Hydrogen in a lens-shaped cavity and an electric field

Hard paraboloids keep an electron to r + z < 2 and r − z < 6, with H = −½∇² − 1/r + 0.2z, in atomic units. Enclose E, the lowest level with L_z = 1, in the 3D continuum.

Bounds are rounded outwards (lower ones down, upper ones up), as are the least and greatest ratios before they are added. Gaps come from the printed numbers.

The cavity runs from z = −3 to 1, so the free atom gives E ≥ −0.125 − 0.6.

With ξ = r + z, η = r − z and ψ = (x + iy) f(ξ)g(η), r(H − ε)ψ/ψ = α(ξ) + β(η) − 1, where
  αf = −ξf″ − 2f′ + (0.05ξ² − ½εξ)f,
  βg = −ηg″ − 2g′ + (−0.05η² − ½εη)g.
For positive f and g that vanish at the wall, min α + min β ≥ 1 proves E ≥ ε, and max α + max β ≤ 1 proves E ≤ ε, since (H − ε)ψ/ψ then has one sign (Barta). Put ξ = 2t in f and η = 6t in g, with derivatives in t from now on. When a quotient's numerator and denominator are expanded in t^j(1 − t)^(n − j), it is a weighted mean of the ratios of their coefficients.

At ε = 0.6:
  αf = −½t f″ − f′ − (0.6t − 0.2t²)f, and a finite α needs f″(1) = −2f′(1),
  f = (1 − t)(7 − 5t + t²) = 7 − 12t + 6t² − t³,
  α = (12 − 10.2t + 4.4t² − 1.6t³ + 0.2t⁴)/(7 − 5t + t²),
  with ratios 12/7 ≈ 1.714, 37.8/23 ≈ 1.643, 45.8/28 ≈ 1.636, 24.6/15 ≈ 1.640, 4.8/3 ≈ 1.600.
  βg = −(1/6)t g″ − (1/3)g′ − (1.8t + 1.8t²)g, and a finite β needs g″(1) = −2g′(1),
  g = (1 − t)(2 + 5t + 3t² − 9t⁴ + 4t⁵) = 2 + 3t − 2t² − 3t³ − 9t⁴ + 13t⁵ − 4t⁶,
  β = (−1 − 2.6t − 5.6t² + 22.6t³ − 33.4t⁴ + 16.2t⁵ + 9t⁶ − 7.2t⁷)/(2 + 5t + 3t² − 9t⁴ + 4t⁵),
  with ratios −1/2 ≈ −0.500, −9.6/19 ≈ −0.505, −42.2/75 ≈ −0.563, −79.4/160 ≈ −0.496, −86/191 ≈ −0.450, −64.4/124 ≈ −0.519, −19/40 ≈ −0.475, −2/5 ≈ −0.400.
Since 1.60 − 0.57 > 1, E ≥ 0.6.

At ε = 0.8:
  αf = −½t f″ − f′ − (0.8t − 0.2t²)f,
  f = (1 − t)(9 − 6t + t²) = 9 − 15t + 7t² − t³,
  α = (15 − 13.2t + 6.6t² − 2t³ + 0.2t⁴)/(9 − 6t + t²),
  with ratios 15/9 ≈ 1.667, 46.8/30 ≈ 1.560, 57/37 ≈ 1.541, 31.6/20 ≈ 1.580, 6.6/4 ≈ 1.650.
  βg = −(1/6)t g″ − (1/3)g′ − (2.4t + 1.8t²)g,
  g = (1 − t)(1 + 4t + 4t² − 9t⁴ + 4t⁵) = 1 + 3t − 4t³ − 9t⁴ + 13t⁵ − 4t⁶,
  β = (−1 − 3.4t − 4.4t² + 20.2t³ − 35.2t⁴ + 21.6t⁵ + 6.6t⁶ − 7.2t⁷)/(1 + 4t + 4t² − 9t⁴ + 4t⁵),
  with ratios −1/1 ≈ −1.000, −10.4/11 ≈ −0.945, −45.8/49 ≈ −0.935, −87.8/115 ≈ −0.763, −101.4/146 ≈ −0.695, −78.8/98 ≈ −0.804, −24.4/32 ≈ −0.763, −2.8/4 ≈ −0.700.
Since 1.67 − 0.69 < 1, E ≤ 0.8.

Polynomials fitted to flatten α and β do better, and are checked exactly. Numerical solutions guide the fits and each ε. The ranges are taken at ε ≈ E, and gaps are relative to the rise 0.818 above the free level. Degree 2 gave no enclosure.
degree | range of α | range of β | lower | upper | relative gap | seconds
3 | 0.075 | 1.1 | 0.25 | 1.16 | 1.1 | 0.2
4 | 0.023 | 0.37 | 0.59 | 0.84 | 0.31 | 0.1
6 | 7.2e-5 | 0.011 | 0.6894 | 0.6959 | 0.0079 | 0.1
8 | 1.1e-7 | 8.8e-4 | 0.69247 | 0.69297 | 6.1e-4 | 0.1
11 | 2.6e-12 | 1.7e-6 | 0.69272247 | 0.69272346 | 1.2e-6 | 0.2
15 | 6.0e-16 | 4.4e-10 | 0.69272296193 | 0.69272296220 | 3.3e-10 | 0.2
α and β approach the separation constants 1.631 and −0.631 (uncertified).

Varying the limit on r + z:
limit on r + z | lower | upper
1.4 | 1.16431 | 1.16432
1.8 | 0.81570 | 0.81571
2 | 0.69272 | 0.69273
2.8 | 0.38226 | 0.38227